Choosing N-representability conditions beyond P, Q and G: 7 electrons in 7 orbitals of the radical [CH2]C1C=C1 with its C1–H6 bond stretched to 2.25 Å

The radical C₄H₅ (SMILES [CH2]C1C=C1, with its heavy atoms numbered from the left), with its C1–H6 bond stretched from 1.07 to 2.25 Å. Bond lengths in Å: C1–C2 1.43; C1–H5 1.07. We keep 7 electrons in 7 atom-centred combinations of ROHF/6-31G orbitals of the doublet, and freeze the other 22. They are 1 = sp(C1→C2), 2 = sp(C2→C1), 3 = sp(C1→H5), 4 = s(H5), 5 = sp(C1→H6), 6 = s(H6), 7 = p(C1).

H = Σ h_pq E_pq + ½ Σ (pq|rs)(E_pq E_rs − δ_qr E_ps), where E_pq = a_p†a_q + b_p†b_q, and a and b annihilate up and down electrons. Our bounds are for this finite model, defined by these rounded integrals, with h_pq = h_qp, (pq|rs) = (qp|rs) = (rs|pq) and all others zero. Repulsion integrals under 8 were replaced by their mean field. All energies are in millihartree.
h11 = −3194, h22 = −2488, h33 = −3246, h44 = −2338, h55 = −2977, h66 = −1782, h77 = −2815, h12 = −557, h13 = −69, h14 = −80, h15 = −28, h16 = −6, h23 = −81, h24 = −61, h25 = −9, h26 = −8, h34 = −422, h35 = −26, h36 = 3, h45 = −2, h46 = −20, h56 = 1
(11|11) = 821, (11|22) = 522, (11|33) = 618, (11|44) = 360, (11|55) = 583, (11|66) = 227, (11|77) = 563, (22|22) = 827, (22|33) = 369, (22|44) = 257, (22|55) = 362, (22|66) = 183, (22|77) = 373, (33|33) = 826, (33|44) = 504, (33|55) = 584, (33|66) = 227, (33|77) = 567, (44|44) = 821, (44|55) = 351, (44|66) = 177, (44|77) = 356, (55|55) = 639, (55|66) = 287, (55|77) = 502, (66|66) = 626, (66|77) = 223, (77|77) = 521
(12|12) = 14, (13|13) = 45, (14|14) = 9, (15|15) = 61, (17|17) = 66, (23|23) = 9, (34|34) = 12, (35|35) = 61, (37|37) = 72, (45|45) = 9, (56|56) = 8, (57|57) = 38
(11|12) = 26, (11|14) = 38, (11|34) = −20, (11|35) = −53, (11|45) = 24, (11|56) = −25, (22|12) = 15, (22|13) = 9, (22|14) = 21, (22|23) = −43, (22|24) = −9, (22|25) = −35, (22|35) = −38, (22|45) = 10, (22|56) = −12, (33|15) = −54, (33|16) = 8, (33|23) = 33, (33|25) = 20, (33|56) = −25, (44|13) = 10, (44|14) = −33, (44|15) = −38, (44|23) = 18, (44|25) = 9, (44|34) = 16, (44|35) = −13, (44|45) = −39, (44|56) = −8, (55|13) = −26, (55|14) = 25, (55|15) = 25, (55|23) = 19, (55|25) = 19, (55|34) = −12, (55|35) = 24, (55|45) = 22, (55|56) = −16, (66|13) = −14, (66|15) = 15, (66|25) = 9, (66|35) = 17, (66|45) = 11, (66|56) = −12, (77|13) = 8, (77|14) = 16, (77|23) = 12, (77|25) = 8, (77|45) = 10, (77|56) = −16
(13|15) = −31, (13|35) = −32, (14|15) = 12, (15|35) = 8, (15|45) = 12, (17|37) = 38, (17|57) = 19, (23|35) = 11, (25|35) = 11, (37|57) = 20

How cheaply can we bound the energy E of the lowest doublet to within 1.5? The variational 2-RDM (two-electron reduced density matrix) lower bound, or bootstrap, is a semidefinite program. Its unknowns are the one- and two-body moments (expectation values), and it minimizes ⟨H⟩ under conditions that the true state meets. The moments that it finds, the minimizer, need not be those of any state. They can be taken real, and averaged over spin rotations and the changes of orbitals' signs that leave H unchanged. For an open shell, averaging over rotations makes the program smaller but the bound weaker. We start with the sum rules ⟨N⟩ = 7, ⟨E_pq N⟩ = 7⟨E_pq⟩ and ⟨S²⟩ = ¾, and with ⟨O†O⟩ ≥ 0 for every O that removes two electrons (the P condition), adds two (Q) or moves one (G). At each step we try further conditions, going on to larger ones, up to a limit, if none gains much. We shortlist them by their results, and from that list keep the cheapest that meets the target, or else the cheapest that gains at least three quarters as much as the best.

For orbital 1, say, α1 = a1†a1, β1 = b1†b1, α1′ = 1 − α1, n1 = E11, q1 = n1 − 1, S1 is its spin, and s1 projects on single occupation. A configuration lists the number of electrons in each orbital. The upper bound comes from a trial state, here the lowest doublet eigenvector, at −12618.91. Its main configurations, with their weights rounded down, are 1111111 26.9%, 1120111 12.5%, 2011111 10.3%, 0211111 9.7%, 1102111 6.9%, 0220111 5.0%. Numbers are computed in floating point unless they are called proved. Proved bounds are rounded outwards. Unproved energies and gains can be off by 1 in their last digit, as we round them so that they add up. Working uses the printed numbers, an expectation value given without working uses the unrounded moments, and a 0 may be a small number rounded.

Step 1. P, Q and G give −12639.23, which leaves a gap of 20.32. We show a few of the moments, rounded, in units of 10⁻³. We mostly pick ones that differ a lot from the trial state's, or that a test below depends on.
moment | meaning | trial state | minimizer
S3·S7 | spin correlation of sp(C1→H5) and p(C1) | 37 | 55
S4·S7 | spin correlation of s(H5) and p(C1) | −37 | −55
S5·S6 | spin correlation of sp(C1→H6) and s(H6) | −545 | −585
S5·S7 | spin correlation of sp(C1→H6) and p(C1) | 157 | 168
S6·S7 | spin correlation of s(H6) and p(C1) | −229 | −183
E31 | an electron from sp(C1→C2) to sp(C1→H5) | 15 | 21
E51 | an electron from sp(C1→C2) to sp(C1→H6) | 85 | 89
Against the trial state, the minimizer changes the terms of H that move no electrons by −18.2. Among the others, it saves most on moving an electron from sp(C1→C2) to sp(C1→H5) (−3.6), then an electron from sp(C1→C2) to sp(C1→H6) (−2.4), then an electron from sp(C1→H5) to sp(C1→H6) (−2.3).

Erdahl's T1 condition is ⟨O†O + OO†⟩ ≥ 0 for any sum O of products of three annihilators. The three-body terms cancel. T2 is like T1, but for products of a creator followed by two annihilators. The negative eigenvalues of the whole T1 matrix, over spin orbitals, add up to −470 in those units, with most weight on products of the orbitals 567 (16%), 347 (6%), 127 (5%) and 345 (3%). Those of T2 add up to −2143, led by 5†57 (4%), 5†56 (3%), 7†56 (3%) and 6†57 (2%).

To find the numbered tests, we scan thousands of simple inequalities at the minimizer, and pick a few that it breaks, favouring short ones with a large estimated gain.

(1) This tests the spins and occupations of sp(C1→H6), s(H6) and p(C1) with the T1 operators u = a5a6b7, v = b5a6a7 and w = a5b6a7, writing (u,v) for ⟨u†v + vu†⟩.
(u,u) = ⟨α5α6β7 + α5′α6′β7′⟩ = ⟨¼ + ¼ q5q6 + ¼ q5q7 + ¼ q6q7 + ⅓ S5·S6 − ⅓ S5·S7 − ⅓ S6·S7⟩ = 250 + ¼(−156) + ¼(−4) + ¼(−1) + ⅓(−585) − ⅓(168) − ⅓(−183) = 19.75
(v,v) = ⟨β5α6α7 + β5′α6′α7′⟩ = ⟨¼ + ¼ q5q6 + ¼ q5q7 + ¼ q6q7 − ⅓ S5·S6 − ⅓ S5·S7 + ⅓ S6·S7⟩ = 250 + ¼(−156) + ¼(−4) + ¼(−1) − ⅓(−585) − ⅓(168) + ⅓(−183) ≈ 288
(w,w) = ⟨α5β6α7 + α5′β6′α7′⟩ = ⟨¼ + ¼ q5q6 + ¼ q5q7 + ¼ q6q7 − ⅓ S5·S6 + ⅓ S5·S7 − ⅓ S6·S7⟩ = 250 + ¼(−156) + ¼(−4) + ¼(−1) − ⅓(−585) + ⅓(168) − ⅓(−183) ≈ 522
(u,v) = ⟨−a5†b7†b5a7⟩ = ⟨⅔ S5·S7⟩ = ⅔(168) = 112
(u,w) = ⟨−a6†b7†b6a7⟩ = ⟨⅔ S6·S7⟩ = ⅔(−183) = −122
(v,w) = ⟨−a5†b6†b5a6⟩ = ⟨⅔ S5·S6⟩ = ⅔(−585) = −390
For O = 4u − 3v − w, (O,O) = 16(19.75) + 9(288) + 522 − 24(112) − 8(−122) + 6(−390) = −622, which is impossible. The trial state gives 249. Mixing in 622/871 ≈ 71% of the trial state would repair it, so alone it can close at most that much of the gap.

(2) W = S5·S6 − S5·S7 vanishes unless sp(C1→H6) has an unpaired electron. If only orbital 6 has one too, W ≥ −¾, and if only 7 has, W ≥ −¼. If both have, W is 0 in the quartet and ±½√3 in the doublets. So, rounding down, W ≥ −⅞ s5.
⟨⅞ s5 + S5·S6 − S5·S7⟩ = ⅞(816) + (−585) − 168 = −39, which is impossible. The trial state gives 12.1.

Braces limit O to some orbitals. Three sets in braces give the orbitals for each of O's three factors. Doublet or quartet limits O to that spin. We can ask that a few orbitals have a positive reduced density matrix, with only the electron numbers and spins that the other orbitals can complete. Its higher moments are new unknowns, shared with any other condition on those orbitals.
A condition's cost is its number of Lagrange multipliers: one for an equation or inequality, and r(r + 1)/2 for each spin block with r rows, which makes 3724 for P, Q and G. Its least eigenvalue is that of its matrix at the current minimizer, in the moments' units, with a row for each distinct product of operators. Its gain is the rise in the bound when we add it and solve again. A density matrix has a row for each allowed state. Higher moments are chosen to make the least eigenvalue as large as possible, even where kept conditions share them.
To search for good orbitals for a type of condition, we estimate the gains of many choices, solve with up to three of the most promising, and list the best. Other candidates may just take the orbitals of a numbered test. In all we solve with 18 conditions, and list 8.
condition | cost | least eigenvalue | gain
(1) alone | 1 | – | 1.68
T1 on {5,6,7} | 37 | −27 | 1.92
density matrix of {5,6,7} | 105 | −3.9 | 2.49
doublet T1 on {7}{2,4,6}{3,5,6} | 153 | −38 | 4.17
(2) for every choice of orbitals | 210 | – | 1.62
T1 on {4,5,6,7} | 220 | −34 | 2.84
quartet T2 on {1,2,3,4} | 300 | −3.8 | 1.43
T1 on {7}{2,3,5,6}{1,2,4,6,7} | 619 | −39 | 6.30
We keep T1 on {7}{2,3,5,6}{1,2,4,6,7}, and the gap falls to 14.02.

Step 2. The unit is now 10⁻⁴.
moment | meaning | trial state | minimizer
S1·S3 | spin correlation of sp(C1→C2) and sp(C1→H5) | 45 | −39
S3·S4 | spin correlation of sp(C1→H5) and s(H5) | −4227 | −4293
S4·S7 | spin correlation of s(H5) and p(C1) | −371 | −542
E53 | an electron from sp(C1→H5) to sp(C1→H6) | 785 | 948
E43q7 | an electron from sp(C1→H5) to s(H5), times excess electrons in p(C1) | 0 | −135

The negative eigenvalues of T1 add up to −2528, led by 347 (5%), 125 (5%), 345 (5%) and 134 (4%). Those of T2 add up to −11235, led by 5†34 (2%), 3†34 (2%), 4†34 (2%) and 2†34 (2%).

(3) This tests the amplitude for moving an electron from s(H5) to sp(C1→H6) with the T1 operators u = a3a4a7, v = a3a5a7 and w = a4a5a7.
(u,u) = ⟨α3α4α7 + α3′α4′α7′⟩ = ⟨¼ + ¼ q3q4 + ¼ q3q7 + ¼ q4q7 + ⅓ S3·S4 + ⅓ S3·S7 + ⅓ S4·S7⟩ = 35
(v,v) = ⟨α3α5α7 + α3′α5′α7′⟩ = ⟨¼ + ¼ q3q5 + ¼ q3q7 + ¼ q5q7 + ⅓ S3·S5 + ⅓ S3·S7 + ⅓ S5·S7⟩ = 3127
(w,w) = ⟨α4α5α7 + α4′α5′α7′⟩ = ⟨¼ + ¼ q4q5 + ¼ q4q7 + ¼ q5q7 + ⅓ S4·S5 + ⅓ S4·S7 + ⅓ S5·S7⟩ = 2778
(u,v) = ⟨−a5†a4 + a5†a4α3 + a5†a4α7⟩ = ⟨−⅙ E54 + ⅙ E54q3 + ⅙ E54q7 − ⅙ E34E53 − ⅙ E74E57⟩ = −311
(u,w) = ⟨a5†a3 − a5†a3α4 − a5†a3α7⟩ = ⟨⅙ E53 − ⅙ E53q4 − ⅙ E53q7 + ⅙ E43E54 + ⅙ E73E57⟩ = −238
(v,w) = ⟨−a4†a3 + a4†a3α5 + a4†a3α7⟩ = ⟨−⅙ E43 + ⅙ E43q5 + ⅙ E43q7 − ⅙ E53E45 − ⅙ E73E47⟩ = −170
For O = 12u + v + w, (O,O) = 144(35) + 3127 + 2778 + 24(−311) + 24(−238) + 2(−170) = −2571, which is impossible. The trial state gives 1574.

(4) This tests the amplitude for moving an electron from sp(C1→H5) to s(H5) with the T2 operators u = b3†a7b7 and v = b4†a7b7.
(u,u) = ⟨β3′α7β7 + β3α7′β7′⟩ = ⟨½ − ½ s7 − ½ q3q7⟩ = 5000 − ½(9934) − ½(−29) = 47.5
(v,v) = ⟨β4′α7β7 + β4α7′β7′⟩ = ⟨½ − ½ s7 − ½ q4q7⟩ = 5000 − ½(9934) − ½(12) = 27
(u,v) = ⟨b4†b3 − b4†b3α7 − b4†b3β7⟩ = ⟨−½ E43q7⟩ = −½(−135) = 67.5
For O = u − v, (O,O) = 47.5 + 27 − 2(67.5) = −60.5, which is impossible. The trial state gives 0.

We solve with 19 conditions, and list 10.
condition | cost | least eigenvalue | gain
(4) with any coefficients | 3 | −31 | 0.07
T2 on {3,4}†{7}{7} | 3 | −31 | 0.07
(3) with any coefficients | 6 | −19 | 0.38
T1 on {7}{3,4}{4,5} | 34 | −19 | 0.38
T1 on {3,4,7} | 37 | −41 | 0.13
quartet T2 on {3,4,7} | 45 | −34 | 0.24
density matrix of {3,4,7} | 105 | −2.9 | 0.64
doublet T1 on {7}{2,4,6}{3,5,6} | 153 | 2.1 | 0.00
doublet T1 on {1,3}{1,2,4}{2,3,4} | 171 | −36 | 0.89
T1 on {1,3,5}{2,3,5}{1,2,4,5} | 650 | −60 | 3.09
The last addition has cut the gain of doublet T1 on {7}{2,4,6}{3,5,6} from 4.17 to 0.00. We keep T1 on {1,3,5}{2,3,5}{1,2,4,5}, and the gap falls to 10.93.

Step 3.
moment | meaning | trial state | minimizer
q3q7 | excess electrons in sp(C1→H5) times excess electrons in p(C1) | 0 | −27
S3·S7 | spin correlation of sp(C1→H5) and p(C1) | 370 | 495
S4·S7 | spin correlation of s(H5) and p(C1) | −371 | −551
E53 | an electron from sp(C1→H5) to sp(C1→H6) | 785 | 894
E43q7 | an electron from sp(C1→H5) to s(H5), times excess electrons in p(C1) | 0 | −134

The negative eigenvalues of T1 add up to −1672, led by 347 (7%), 345 (6%), 346 (5%) and 125 (5%). Those of T2 add up to −6940, led by 3†34 (2%), 5†34 (2%), 4†34 (2%) and 6†34 (2%).

(5) This tests the amplitude for moving an electron from sp(C1→H5) to s(H5) with the T1 operators u = a3a7b7, v = a4a7b7 and w = a5a7b7.
(u,u) = ⟨α3α7β7 + α3′α7′β7′⟩ = ⟨½ − ½ s7 + ½ q3q7⟩ = 5000 − ½(9947) + ½(−27) = 13
(v,v) = ⟨α4α7β7 + α4′α7′β7′⟩ = ⟨½ − ½ s7 + ½ q4q7⟩ = 5000 − ½(9947) + ½(12) = 32.5
(w,w) = ⟨α5α7β7 + α5′α7′β7′⟩ = ⟨½ − ½ s7 + ½ q5q7⟩ = 5000 − ½(9947) + ½(−34) = 9.5
(u,v) = ⟨−a4†a3 + a4†a3α7 + a4†a3β7⟩ = ⟨½ E43q7⟩ = ½(−134) = −67
(u,w) = ⟨−a5†a3 + a5†a3α7 + a5†a3β7⟩ = ⟨½ E53q7⟩ = ½(23) = 11.5
(v,w) = ⟨−a5†a4 + a5†a4α7 + a5†a4β7⟩ = ⟨½ E54q7⟩ = ½(−8) = −4
For O = 4u + 3v − w, (O,O) = 16(13) + 9(32.5) + 9.5 + 24(−67) − 8(11.5) − 6(−4) = −1166, which is impossible. The trial state gives 0.

T2′ extends T2 by letting each of its two squares add its own single annihilators, on any of the same orbitals, to O.
We solve with 31 conditions, and list 12. From a long list like this one we also drop some at random, but never the best of all.
condition | cost | least eigenvalue | gain
(5) with any coefficients | 6 | −45 | 0.15
density matrix of {3,4,7} | 105 | −3.5 | 0.54
doublet T1 on {1,3}{1,2,4}{2,3,4} | 171 | −7.8 | 0.09
T1 on {3,4}{3,5,6}{4,5,6} | 181 | −32 | 0.65
T1 on {3,4,5,6} | 220 | −33 | 0.68
T1 on {1,3,4,5,6} | 875 | −64 | 1.77
density matrix of {3,4,5,6} | 943 | −1.1 | 1.77
T2′ on {1,2,3,4,5,7}†{7}{3,4,5,7} | 1656 | −46 | 1.13
density matrices of {3,4,5,6} and {3,4,5,7} | 1886 | −1.1 | 2.49
T1 on {1,2,3,4,5,6} | 2695 | −83 | 4.43
T1 on {3,5}{1,2,4,5,6,7}{1,3,4,5,6,7} | 2810 | −73 | 3.05
T2 on {1,3,4,5,6}†{3,4,6}{3,4,5,6} | 3315 | −46 | 1.37
We keep T1 on {1,2,3,4,5,6}, and the gap falls to 6.50.

Step 4.
moment | meaning | trial state | minimizer
s7 | p(C1) singly occupied | 10000 | 9930
S2·S5 | spin correlation of sp(C2→C1) and sp(C1→H6) | −189 | −243
S6·S7 | spin correlation of s(H6) and p(C1) | −2286 | −2121
E31 | an electron from sp(C1→C2) to sp(C1→H5) | 154 | 180
E53 | an electron from sp(C1→H5) to sp(C1→H6) | 785 | 858
Against the trial state, the minimizer changes the terms of H that move no electrons by −4.7. Among the others, it saves most on moving an electron from sp(C1→H5) to sp(C1→H6) (−2.4), then an electron from sp(C1→C2) to sp(C1→H5) (−1.9), then an electron from sp(C1→C2) to sp(C1→H6) (−1.5).

The negative eigenvalues of T1 add up to −325, led by 347 (31%), 477 (6%), 127 (5%) and 377 (5%). Those of T2 add up to −1993, led by 3†37 (4%), 3†34 (4%), 4†34 (3%) and 4†47 (3%).

We solve with 13 conditions, and list 8.
condition | cost | least eigenvalue | gain
density matrix of {1,3,4,7} | 943 | −0.51 | 0.72
T1 on {1,2,3,4,5,7} | 2695 | −25 | 0.85
T1 on {3,5}{1,2,4,5,6,7}{1,3,4,5,6,7} | 2810 | −16 | 0.51
quartet T2 on {1,2,3,4,5,7} | 4095 | −36 | 1.21
all of T1 | 6958 | −35 | 1.04
T2 on {1,2,3,4}†{2,3,4,7}{1,3,4,5,7} | 9346 | −30 | 1.10
quartet T2 | 10878 | −41 | 1.60
T2 on {1,2,3,4,5,7}†{2,3,4,5,7}{1,2,3,4,5,7} | 26250 | −47 | 2.44
We keep T2 on {1,2,3,4,5,7}†{2,3,4,5,7}{1,2,3,4,5,7}, and the gap falls to 4.06.

Step 5.
moment | meaning | trial state | minimizer
s7 | p(C1) singly occupied | 10000 | 9922
S2·S5 | spin correlation of sp(C2→C1) and sp(C1→H6) | −189 | −257
S2·S6 | spin correlation of sp(C2→C1) and s(H6) | 137 | 193
E51 | an electron from sp(C1→C2) to sp(C1→H6) | 852 | 861
E53 | an electron from sp(C1→H5) to sp(C1→H6) | 785 | 810

The negative eigenvalues of T1 add up to −149, led by 677 (9%), 346 (7%), 366 (7%) and 477 (6%). Those of T2 add up to −627, led by 5†66 (2%), 5†12 (2%), 6†56 (2%) and 3†77 (2%).

We solve with 6 conditions, and list 5.
condition | cost | least eigenvalue | gain
density matrix of {3,4,5,6} | 943 | −0.13 | 0.15
density matrices of {1,2,5,6} and {3,4,5,6} | 1886 | −0.13 | 0.27
all of T1 | 6958 | −26 | 0.20
quartet T2 | 10878 | −5.7 | 0.17
T2 on {1,2,3,4,5,6}†{1,2,3,4,5,6,7}{1,2,3,4,5,6,7} | 51366 | −17 | 1.08
We keep T2 on {1,2,3,4,5,6}†{1,2,3,4,5,6,7}{1,2,3,4,5,6,7}, and the gap falls to 2.98.

We stop here, as the conditions have grown too costly.

These five additions cost 81580, and fall short of the target. Leaving out each addition in turn would lose 0.14, 0.00, 0.21, 0.01 and 1.08. For comparison, P, Q and G would leave 5.46 with all of T1 at a cost of 6958, or 0.43 with all of T2′ at a cost of 74781.

For the member of the multiplet with Sz = S, which S₊ annihilates, instead of the average over rotations, P, Q and G alone would cost 10675 and leave an energy gap of 11.04.

For the conditions that we kept, the Lagrange multipliers write H as a constant plus terms with nonnegative expectation values (a sum-of-squares certificate, too long to print). Rounding them and the trial state, checking in exact arithmetic and rounding the result outwards proves −12621.89 ≤ E ≤ −12618.90.
Evaluating the certificate in the trial state shows where the remaining gap is, rounded so as to add up: 0.09 in P, 0.08 in Q, 0.52 in G, 0.13 in T1 on {7}{2,3,5,6}{1,2,4,6,7}, 0.36 in T1 on {1,2,3,4,5,6}, 0.03 in T2 on {1,2,3,4,5,7}†{2,3,4,5,7}{1,2,3,4,5,7} and 1.77 in T2 on {1,2,3,4,5,6}†{1,2,3,4,5,6,7}{1,2,3,4,5,6,7}. The other condition has under 0.01.